Temple's bound with a proved gap for a 16-site piece of the square lattice in the Hubbard model

The sites, with one orbital each, lie on a square grid:

     1   2   3
 4   5   6       7   8
 9  10  11  12  13  14
                15  16

The 20 nearest-neighbour bonds are 1–2–3, 4–5–6, 7–8, 9–10–11–12–13–14, 15–16, 1–5, 2–6, 4–9, 5–10, 6–11, 7–13, 8–14, 13–15 and 14–16. The Hamiltonian is H = −Σ tᵢⱼhᵢⱼ + U Σ nᵢ↑nᵢ↓, where hᵢⱼ = Σσ (c†ᵢσ cⱼσ + h.c.) hops along a bond. The hopping tᵢⱼ is −0.2 on the diagonals 1–4, 1–6, 2–5, 3–6, 3–7, 4–10, 5–9, 5–11, 6–10, 6–12, 7–12, 7–14, 8–13, 12–15, 13–16 and 14–15, and 1 on the other bonds, with U = 3.

With four electrons and total spin 0, this finite lattice model has 5,440 multiplets, with energies E₀ ≤ E₁ ≤ …. We bound E₀ from both sides, using only products of the Hamiltonian with vectors.

Bounds are rounded outwards: lower ones (including Temple's ρ) down, and upper ones (the mean energies) up. Differences and percentages come from the printed numbers.

Temple's inequality says that a state with mean energy m and variance σ² gives E₀ ≥ m − σ²/(ρ − m), provided that m < ρ ≤ E₁. It follows from ⟨(H − E₀)(H − ρ)⟩ ≥ 0. A Ritz value for E₁ is an upper bound, so it can't serve as ρ. But the repulsion is positive, so no level Eⱼ falls as U grows, and at U = 0 all are known. The one-electron levels are −2.3698, −2.2115, −1.5875, −1.3767, −1.0124, −0.7713, −0.7189, −0.4170, −0.3308, 0.3463, 0.4502, 1.0064, 1.3426, 1.6426, 2.8379 and 3.1699. Listing their occupations from the lowest up, the free singlets begin:

level | occupations | energy
E₀ | 22 | −9.1626
E₁ | 211 | −8.5386
E₂ | 121 | −8.3803
E₃ | 2101 | −8.3278
E₄ | 1201 | −8.1695
E₅ | 21001 | −7.9635

The free E₁ gives ρ = −8.539, but at U = 3 the best trial state has m = −8.5573857, which leaves little room. So start from E₂ ≥ −8.381 and raise U in steps, with the start and the steps planned from the numerical low spectrum up to the final U. Eⱼ ≥ x means that at most j levels lie below x, so finding i of them in a window under x leaves at most j − i below the window, there and at all larger U. Residuals verify each value to 10⁻⁴ (0.04 s in all, without the planning).

U | known | eigenvalues found below that | conclusion
0.65 | E₂ ≥ −8.381 | −8.3923 | E₁ ≥ −8.393

So ρ = −8.393 is valid at U = 3. The trial states are Lanczos vectors grown from the free ground singlet, which has Σ⟨nᵢ↑nᵢ↓⟩ = 0.0061 + 0.0072 + 0.0001 + 0.0041 + 0.0605 + 0.0271 + 0.0118 + 0.0090 + 0.0031 + 0.0267 + 0.0184 + 0.0052 + 0.0938 + 0.0469 + 0.0108 + 0.0087 = 0.3395, and so m ≈ −9.1626 + 3×0.3395. The tridiagonal matrix begins with −8.14, −0.66, 0.35, 5.68, 2.45 on its diagonal and 1.58, 3.36, 5.07, 6.14 beside it. Lehmann's bound is Temple's for the vector of the same Krylov space that makes it highest. Widths are shares of the 0.414 that m gains in all.

Lanczos steps | m ≥ E₀ | σ² | ρ − m | Temple | width | Lehmann | width
0 | −8.143 | 2.51 | −0.250 | no bound | – | no bound | –
1 | −8.465 | 0.447 | 0.072 | −14.7 | 1506% | −14.1 | 1361%
2 | −8.5246 | 0.200 | 0.1316 | −10.05 | 368% | −9.58 | 255%
3 | −8.543 | 0.0633 | 0.150 | −8.97 | 103% | −8.84 | 72%
4 | −8.551 | 0.0298 | 0.158 | −8.74 | 46% | −8.67 | 29%
6 | −8.556 | 0.00535 | 0.163 | −8.589 | 8.0% | −8.574 | 4.3%
8 | −8.5570 | 0.000987 | 0.1640 | −8.5631 | 1.5% | −8.5602 | 0.77%
10 | −8.55724 | 0.000329 | 0.16424 | −8.5593 | 0.50% | −8.55809 | 0.21%
12 | −8.5573357 | 0.000152 | 0.1643357 | −8.55827 | 0.23% | −8.55765 | 0.076%
15 | −8.557377 | 0.000024 | 0.164377 | −8.55753 | 0.037% | −8.557438 | 0.015%
20 | −8.5573857 | 0.0000018 | 0.1643857 | −8.557397 | 0.0027% | −8.557390 | 0.0010%

Taking E₀ ≈ −8.5573857, after three steps the upper bound is off by 0.014 and Temple's by 0.41. The inequality allows the admixed states to sit at ρ, 0.164 above E₀, while their typical excitation energy σ²/(m − E₀) is 0.0633/0.014 ≈ 4.5. The numerical E₁ ≈ −8.090 in place of ρ would narrow Temple's last bracket by a factor of 2.84. Temple's last bound is −8.557397, and Lehmann's best gives −8.557390 ≤ E₀ ≤ −8.5573857. This singlet is nondegenerate, with the next at least 0.1643857 higher.